Consistent marginals for the cluster–Ising chain

Each site n ∈ ℤ has a spin ½, with Pauli matrices Xₙ, Yₙ, Zₙ, and

H = Σₙ [−XₙZₙ₊₁Xₙ₊₂ + 1.5 YₙYₙ₊₁].

Bound the ground-state energy per site, e, by requiring a cluster's density matrix to look translation invariant.

Gaps and percentages come from the printed, rounded numbers.

On sites 1…5, sharing each term equally among its copies gives

K = −(1/3) (X₁Z₂X₃ + X₂Z₃X₄ + X₃Z₄X₅) + (3/8) (Y₁Y₂ + Y₂Y₃ + Y₃Y₄ + Y₄Y₅),

whose translates add up to H. The sectors of K begin at −1.824204 for even parity of the number of steps down from all spins up and −1.824204 for odd. The lowest is a root of 36λ⁴ − 121λ² + 4. So e ≥ −1.8243 (bounds are verified and rounded outwards). Averaged over translations, the true state has the same reduced density matrix (marginal) on sites 1…4 and on 2…5, and minimizing ⟨K⟩ under that condition raises the bound to −1.8028. To see what matters, each row below requires one more operator to have the same mean on all its copies in the cluster. Each was picked for its gain and simplicity, from up to 13 tried at that step.

operator | copies' means in the previous optimal density matrix | e ≥ | part of the full gain so far
XₙZₙ₊₁Xₙ₊₂ | 0.66, 0.41, 0.66 | −1.8028 | 100%

The multipliers of these conditions add terms that cancel between translates. Rounded, they give the certificate

K′ = −0.5 X₁Z₂X₃ − 0.5 X₃Z₄X₅ + 0.75 Y₂Y₃ + 0.75 Y₃Y₄.

The sectors of K′ begin at −√13/2 ≈ −1.8028 for even parity and −√13/2 ≈ −1.8028 for odd. So e ≥ −1.8028.

On sites 1…7, equal shares give −1.7778, and equal marginals on 1…6 and on 2…7 give −1.7153.

operator | copies' means in the previous optimal density matrix | e ≥ | part of the full gain so far
YₙYₙ₊₁ | −0.87, −0.93, −0.69, −0.69, −0.93, −0.87 | −1.7358 | 67%
XₙZₙ₊₁Xₙ₊₂ | 0.50, 0.44, 0.55, 0.44, 0.50 | −1.7153 | 100%

Rounded, the multipliers of these conditions give

K″ = −0.2 X₁Z₂X₃ − 0.3 X₂Z₃X₄ − 0.3 X₄Z₅X₆ − 0.2 X₅Z₆X₇ + 0.2 Y₁Y₂ + 0.5 Y₃Y₄ + 0.6 Y₄Y₅ + 0.2 Y₆Y₇.

The sectors of K″ begin at −(11 + √38)/10 ≈ −1.71644 for even parity and −(11 + √38)/10 ≈ −1.71644 for odd. So e ≥ −1.7165. The last row's −1.7153 uses the multipliers before rounding, in a separate certificate.

Matrix-product states of bond dimension χ give e ≤ −1.543 (χ = 2), −1.604 (χ = 4), −1.666 (χ = 8) and −1.671 (χ = 16 to 32). The best product state found has −1.500, so the correlation energy is about 0.171. The table's three lower bounds impose no condition, equal means for the terms of H, and equal marginals. The gap from the third to −1.671 is given relative to the correlation energy.

cluster | states | no condition | terms of H | marginals | gap | time
1, 2, 3 | 8 | −2.5 | −2.5 | −2.5 | 485% | 0.02 s
1…4 | 16 | −1.915 | −1.8028 | −1.8028 | 77% | 0.02 s
1…5 | 32 | −1.8243 | −1.8028 | −1.8028 | 77% | 0.03 s
1…6 | 64 | −1.884 | −1.8028 | −1.8028 | 77% | 0.07 s
1…7 | 128 | −1.7778 | −1.7153 | −1.7153 | 26% | 0.6 s

Hence −1.7153 ≤ e ≤ −1.671. The lower bound comes from the marginals on sites 1…7, by a separate certificate that is not printed. On sites 1…7, operators outside H add nothing to the digits of −1.7153.

uncertified mean | optimum on 5 spins | on 7 | trial state
XₙZₙ₊₁Xₙ₊₂ | 0.555 | 0.459 | 0.356
YₙYₙ₊₁ | −0.832 | −0.837 | −0.877

The optimum has entropy 1.00 bits on sites 1…5 but 1.42 on 1…4, a drop that no translation-invariant state can have. On 1…7 the drop is 0.25 bits.

With coefficient g on O = YₙYₙ₊₁, equal marginals within sites 1…6 and freshly optimized trial states with χ ≤ 16 give:

g | e ≥ | e ≤ | product state | gap | ⟨O⟩ at the optimum | in the trial state
0.375 | −1.069 | −1.035 | −0.500 | 6.4% | −0.351 | −0.191
0.75 | −1.251 | −1.146 | −0.750 | 27% | −0.600 | −0.409
1.5 | −1.8028 | −1.671 | −1.500 | 77% | −0.832 | −0.878
2.25 | −2.463 | −2.362 | −2.250 | 90% | −0.914 | −0.949
3 | −3.163 | −3.083 | −3.000 | 96% | −0.949 | −0.972